How a Zeeman field on C2 polarizes the rest of silabenzene

Silabenzene, C₅H₆Si, is the planar ring SiH–CH–CH–CH–CH–CH, numbered 1 to 6 in that order. The ring atoms lie on a circle in the yz plane, with z pointing from its centre to Si1 and numbers increasing from +z towards +y, and outside bonds are radial. Its bonds, and their symmetric copies, are Si1–C2 = 1.77, C2–C3 = 1.40, C3–C4 = 1.40, Si–H = 1.48 and C–H = 1.09 Å. Ĥ is the Coulomb Hamiltonian of 6 π electrons (44 more are frozen) in 6 orbitals: π₁² π₂² π₃² of Hartree–Fock (RHF) in cc-pVDZ, and the 3 virtual π combinations closest to the STO-3G space. Its rounded integrals define a finite-basis problem, not the continuum one. Energies are in Eh, with totals counted from E(RHF) = −481.729 Eh. The Fock levels are π₁ −0.470 (25% on C4), π₂ −0.344 (28% each on C2 and C6), π₃ −0.280 (33% on Si1), π₄ 0.207 (52% on Si1), π₅ 0.238 (28% each on C3 and C5) and π₆ 0.434 (25% on C4). Percentages are uncertified weights of orbitals on atoms and, below, of vectors in excitations i → a of the RHF determinant (only the largest are listed).

ψ is the lowest of 95 ¹A₁ states (in C₂v), with energy E₀. Let O_b be the π spin S_z on atom b, in Löwdin-orthogonalized projections of the valence STO-3G functions. Adding −εO_a to Ĥ, where a is C2, changes ⟨O_b⟩ by εR_b to first order. Bound R_b, first when b is C5. Bounds are rounded outwards. Widths are taken from the printed bounds; other table entries, intermediate steps and diagnostics use unrounded values.

As an exception, the self-response's ratio to the uncoupled one comes from the printed numbers. Its range is rounded outwards.

R_b = 2⟨f|K⁻¹|g⟩, where K = Ĥ − E₀, and f and g are O_aψ and O_bψ, both triplets. An untimed diagonalization, then verified, supplies ψ and the gap in K ⪰ Δ for each symmetry in which f has a part:
symmetry | states | lowest state | Δ | f consists of | ‖f‖ | ‖g‖ | ⟨f, g⟩
³A₁ | 93 | 73% π₃ → π₄ | 0.173 | 48% π₂ → π₅ and 14% π₃ → π₄ | 0.2916 | 0.2919 | −0.055
³B₂ | 96 | 56% π₃ → π₅ | 0.228 | 26% π₂ → π₆ and 25% π₃ → π₅ | 0.268 | 0.2672 | 0.0303

For any x and y, with residuals r = f − Kx and s = g − Ky, J = ⟨f, y⟩ + ⟨x, s⟩ is off by ⟨r|K⁻¹|s⟩. As ‖2K⁻¹ − 1/Δ‖ ≤ 1/Δ, R_b lies in 2J + (⟨r, s⟩ ± ‖r‖‖s‖)/Δ, summed over symmetries (Barnsley–Robinson). With x = y = 0 this is (−0.05501 ± 0.2916×0.2919)/0.173 + (0.03025 ± 0.2680×0.2672)/0.228 ≈ [−1.00, 0.63]. Taking x = f/ω, with f's mean excitation energy ω = 0.241 and 0.286, and y likewise, gives −0.3518 + (−0.01214 ± 0.1313×0.1362)/0.173 + (0.002103 ± 0.08180×0.06934)/0.228 ≈ [−0.55, −0.28]. Later rows make J stationary in larger spaces: the span of O_cψ over all atoms c, or excitations of the determinant. Widths are relative to the uncertified R_b = −0.415.
x and y | dimension | ms | 2J | centre shift | ± | R_b | relative width | R_a
x = y = 0 | 0 | 0.8 | 0 | −0.185 | 0.806 | [−1.00, 0.63] | 393% | [0.00, 1.62]
x ∝ f, y ∝ g | 2 | 0.9 | −0.352 | −0.061 | 0.128 | [−0.55, −0.28] | 65% | [1.20, 1.47]
span of all O_cψ | 5 | 1 | −0.357 | −0.087 | 0.124 | [−0.57, −0.32] | 60% | [1.23, 1.49]
singles | 9 | 1 | −0.297 | −0.275 | 0.59 | [−1.17, 0.02] | 287% | [0.97, 2.25]
up to doubles | 54 | 1 | −0.308 | −0.259 | 0.521 | [−1.09, −0.04] | 253% | [1.07, 2.22]
up to triples | 135 | 1 | −0.4119 | −0.0182 | 0.046 | [−0.477, −0.384] | 22% | [1.31, 1.42]
up to quadruples | 180 | 1 | −0.4123 | −0.016 | 0.0232 | [−0.452, −0.405] | 11% | [1.319, 1.373]

The 5 vectors made from the correlated ψ give an interval 4.2 times narrower than the 54 excitations of the determinant.

For all atoms, beside the uncertified sum over uncoupled RHF orbitals:
b | bonds from C2 | ⟨f, g⟩ | uncoupled | x ∝ f, y ∝ g | span of all O_cψ | up to quadruples | first of all the trial spaces to fix the sign
C2 | 0 | 0.1569 | 0.395 | [1.20, 1.47] | [1.23, 1.49] | [1.319, 1.373] | x ∝ f, y ∝ g
Si1 | 1 | −0.0752 | −0.175 | [−0.92, −0.65] | [−0.95, −0.68] | [−0.827, −0.770] | x ∝ f, y ∝ g
C3 | 1 | −0.0853 | −0.162 | [−0.85, −0.59] | [−0.86, −0.61] | [−0.745, −0.697] | x ∝ f, y ∝ g
C4 | 2 | 0.0151 | 0.007 | [0.16, 0.44] | [0.21, 0.48] | [0.306, 0.353] | x ∝ f, y ∝ g
C6 | 2 | 0.0132 | 3×10⁻⁵ | [0.14, 0.41] | [0.16, 0.42] | [0.245, 0.299] | x ∝ f, y ∝ g
C5 | 3 | −0.0248 | −0.065 | [−0.55, −0.28] | [−0.57, −0.32] | [−0.452, −0.405] | x ∝ f, y ∝ g

The signs provably alternate with the number of bonds. By the best bounds on R_a, the self-response is 3.33 to 3.48 times the uncoupled one.